Barta bounds for the 8hφ level of AlHe¹⁴⁺ at R = 4

An electron in ℝ³ has H = −½Δ − 13/r_A − 2/r_B in atomic units, with A and B fixed 4 apart. With ξ = (r_A+r_B)/4 and η = (r_B−r_A)/4, 8hφ is ρ³e^(3iφ)f(ξ)g(η), in cylindrical ρ and φ, where f has 2 nodes and g has 2 nodes. We enclose its energy E without any integral.

Bounds are rounded outwards (lower ones down, upper ones up). Gaps come from the printed bounds.

For E = −(1/8)p², 2r_Ar_B(H−E) acts on fg as the sum of
X = −(ξ²−1)∂² − 8ξ∂ + p²(ξ²−1) − 60ξ and Y = −(1−η²)∂² + 8η∂ + p²(1−η²) − 44η.
X's third eigenvalue α and Y's third β grow with p and cancel at 8hφ, so α + β ≥ 0 at some p proves E ≥ −(1/8)p². Barta's inequality, applied between the nodes, keeps them within the ranges of Xf/f and Yg/g for trial functions with the right numbers of nodes. These ratios have poles unless Xf and Yg vanish at the nodes.

From below, take p = 3.651, t = (ξ−1)/(ξ+1) in [0,1), and f = (ξ+1)^(4.217) e^(−3.651ξ)h(t). Then Xf/f has the term (7.302×8.217 − 60)ξ ≥ 0.000534, and the rest is −47.6605 − 30.4341t − [t(1−t)²h″ + (4 − 8.17t − 10.434t²)h′]/h. Put h = (t−0.25002)(t−0.44002)exp(∫v dt) with v ≈ 0.6665 − 0.1745t, which makes Xf vanish at 0.25002 and 0.44002. That makes the rest
−25.2375 − 0.9737t + 2.4791t² − 1.8886t³ + 0.2936t⁴ − 0.0305t⁵,
whose turning and end values are −25.2375 at t = 0, −25.3555 at 0.28, −25.2843 at 0.75 and −25.3576 at 1. Adding the ξ term's 0.000534, α ≥ −25.358.
Put g = (η−0.2974)(η−0.7215)exp(∫v dη) with v = ℓ + (η−0.2974)(η−0.7215)(0.0022), where ℓ ≈ 3.6639 − 0.0032η has the least degree that makes Yg vanish at 0.2974 and 0.7215. Then Yg/g = 13.3298 − 44η − 13.3298η² − (1−η²)(13.4222 − 0.0352η + 0.0162η² − (2×10⁻⁵)η³ + (5×10⁻⁶)η⁴) + 8η(3.6644 − 0.0054η + 0.0022η²) − (−25.4796 − 14.6404η + 0.0172η² − 0.0088η³), the last bracket coming from differentiating the factor (η−0.2974)(η−0.7215). That is
25.3872 − 0.0094η + 0.0159η² − 0.0088η³ + 0.0161η⁴ − (2×10⁻⁵)η⁵ + (5×10⁻⁶)η⁶,
whose turning and end values are 25.4374 at η = −1, 25.3857 at 0.32 and 25.4009 at 1. So β ≥ 25.385, α + β ≥ 0.027, and E ≥ −(1/8)(3.651)² ≥ −1.6663. Here and below, coefficients are shown rounded, but each step and value uses the exact ones.

From above, take p = 3.645, and f = (ξ+1)^(4.23) e^(−3.645ξ)h(t). Then Xf/f has the term (7.29×8.23 − 60)ξ ≤ −0.0033, and the rest is −47.7567 − 30.5829t − [t(1−t)²h″ + (4 − 8.12t − 10.46t²)h′]/h. Put h = (t−0.2509)(t−0.4409)exp(∫v dt) with v ≈ 0.6858 − 0.2168t, which makes Xf vanish at 0.2509 and 0.4409. That makes the rest
−25.4850 − 0.5639t + 2.0402t² − 2.2957t³ + 0.3914t⁴ − 0.0470t⁵,
whose turning and end values are −25.4850 at t = 0, −25.5340 at 0.21, −25.5196 at 0.46 and −25.9601 at 1. Adding the ξ term's −0.0033, α ≤ −25.488.
Put g = (η−0.297)(η−0.721)exp(∫v dη) with v = ℓ + (η−0.297)(η−0.721)(0.006), where ℓ ≈ 3.6709 − 0.0320η has the least degree that makes Yg vanish at 0.297 and 0.721. Then Yg/g = 13.2860 − 44η − 13.2860η² − (1−η²)(13.4470 − 0.2679η + 0.0455η² − 0.0005η³ + (4×10⁻⁵)η⁴) + 8η(3.6722 − 0.0381η + 0.006η²) − (−25.5753 − 14.5945η + 0.1402η² − 0.024η³)
= 25.4143 + 0.2401η − 0.3296η² − 0.1954η³ + 0.0455η⁴ − 0.0005η⁵ + (4×10⁻⁵)η⁶,
whose turning and end values are 25.0860 at η = −1, 25.4518 at 0.29 and 25.1745 at 1. So β ≤ 25.452, α + β ≤ −0.036, and E ≤ −(1/8)(3.645)² ≤ −1.6607.

At p = 3.651, α's floor −25.358 becomes −29.26 with the node 0.25002 at 0.24002, −80.14 with the node 0.25002 at 0.26002, −99.19 with the node 0.44002 at 0.43002 and −29.74 with the node 0.44002 at 0.45002. At p = 3.651, β's floor 25.385 becomes 18.98 with the node 0.2974 at 0.2474, −6.02 with the node 0.2974 at 0.3474, −28.01 with the node 0.7215 at 0.6715, 10.16 with the node 0.7215 at 0.7715 and 25.382 without the coefficient 0.0022. Without (ξ+1)^(4.217), Xf/f would fall like −30.792ξ and give no bound.

Tuning p, the nodes and the polynomials in the two exponents, of the listed degrees in t and η, gives these bounds on E. It starts from a fit to the finite-difference results below. The slack is how far the floors lie under α and β at the true p.
degrees | lower | upper | gap/(−E) | slack under α, β | time
2, 2 | −1.6656 | −1.6639 | 0.10% | 0.03, 0.004 | 90 ms
2, 3 | −1.6655 | −1.6643 | 0.072% | 0.03, 0.0005 | 0.1 s
3, 4 | −1.66477 | −1.66466 | 0.0066% | 0.0005, 0.0001 | 0.1 s
3, 5 | −1.664763 | −1.664667 | 0.0058% | 0.0005, 2×10⁻⁵ | 0.1 s
4, 6 | −1.6647541 | −1.6647499 | 0.00025% | 0.0001, 5×10⁻⁶ | 0.1 s

Finite differences, uncertified, give E ≈ −1.66475 and α = −β ≈ −25.38, with f vanishing at t ≈ 0.250 and 0.440 and g vanishing at η ≈ 0.297 and 0.721.